Young-diagram inequalities for an SU(4) strip with two sites and two triangles per cell

For each n ∈ ℤ, the sites aₙ and bₙ have four states (colours), P swaps two sites, and

H = Σₙ [−P(aₙ, bₙ) − P(bₙ, aₙ₊₂) + 2 [P(aₙ, aₙ₊₁) + P(aₙ, aₙ₊₂)]].

Bound the ground-state energy per cell, e, in exact rationals.

Bounds are rounded outwards (lower ones down, upper ones up). The gap and percentages come from the printed bounds.

Averaged over n, let x = ⟨P(aₙ, bₙ) + P(bₙ, aₙ₊₂)⟩/2, y = ⟨P(aₙ, aₙ₊₁)⟩ and z = ⟨P(aₙ, aₙ₊₂)⟩, so that e = −2x + 2y + 2z. A block here is two groups of sites, with one coupling inside each and one between them. The sum P(A) of all swaps in a group equals Σ(column − row) over the boxes of its Young diagram, which has at most four rows and is written by row lengths. The swaps across are P(A; B) = P(A ∪ B) − P(A) − P(B), and α⊗β → γ gives the diagrams of A, B and A ∪ B. A block's lowest level, averaged over its images under the lattice's symmetries, is a linear inequality on the means, and a linear program combines these.

Single bonds give x ≤ 1, y ≥ −1 and z ≥ −1, so e ≥ −2 − 2 − 2 = −6.

Blocks of three sites:
- −2P(a₁, a₃; b₁) + P(a₁, a₃) is least for [11]⊗[1] → [21], at −2(0 + 1) + (−1) = −3, tied with [2]⊗[1] → [3], so −4x + z ≥ −3 (the last optimum had −5).
Then e = (1/2)(−4x + z) + 2y + (3/2)z ≥ −3/2 − 2 − 3/2 = −5. An optimal point is x = 1/2, y = −1, z = −1. Such blocks of four gain nothing in x, y and z alone.

Blocks of up to five sites:
- P(a₁, a₂, a₄, a₅; a₃) is least for [211]⊗[1] → [2111], at −5 + 2 = −3, so y + z ≥ −3/2 (was −2).
- 2P(a₁, a₃; a₂) − P(a₁, a₃) is least for [11]⊗[1] → [111], at 2(−3 + 1) − (−1) = −3, tied with [2]⊗[1] → [21], so 4y − z ≥ −3.
Then e = (1/2)(−4x + z) + (8/5)(y + z) + (1/10)(4y − z) ≥ −3/2 − 12/5 − 3/10 = −21/5 = −4.2. An optimal point is x = 3/5, y = −9/10, z = −3/5. Such blocks of six gain nothing in x, y and z alone.

All two-group blocks of up to six among nine consecutive sites (ordered a₁, b₁, a₂, …), with 13 unknowns, stay at −21/5.

From above, take products of antisymmetrized blocks. A swap is −1 inside one, and between blocks its mean is the chance of equal colours. Periods of 1, 2, 3 and 4 cells were searched.
- Single sites, repeated every three cells: give colour 1 to a₁, b₁, b₂, colour 2 to a₂, b₃ and colour 3 to a₃. Then x = (3×1 + 3×0)/6 = 1/2, y = 0 and z = 0, so e ≤ −1.
- Pairs, repeated every four cells: antisymmetrize a₁a₂ in colours {1, 2} and a₃a₄ in colours {3, 4}; give colour 1 to b₁, b₂, b₃, b₄. Then x = (4×1/2 + 4×0)/8 = 1/4, y = (−2×1 + 2×0)/4 = −1/2 and z = 0, so e ≤ −3/2 = −1.5.
- Up to four sites, repeated every four cells: antisymmetrize a₁a₂a₃a₄ in a singlet; give colour 1 to b₁, b₂, b₃, b₄. Then x = 1/4, y = (−3×1 + 1/4)/4 = −11/16 and z = (−2×1 + 2×1/4)/4 = −3/8, so e ≤ −21/8 = −2.625.

Numerically, weighted clusters of 8 sites certify e ≥ −4.708 (2 s), and a matrix-product state of bond dimension 32 certifies e ≤ −3.139 (26 s). The gap between the rational bounds −21/5 and −21/8 is 1.58, about 43% of the best upper bound's depth below the infinite-temperature energy of 0.5.

The matrix-product state has x = 0.465, y = −0.719 and z = −0.386 (uncertified).

With coupling J on the y and z bonds, e = −2x + Jy + Jz. The inequalities above give:

J | optimal x, y, z | e ≥
0 to 2/5 | 1, −1/2, 1 | −2 + (1/2)J
2/5 to 4 | 3/5, −9/10, −3/5 | −6/5 − (3/2)J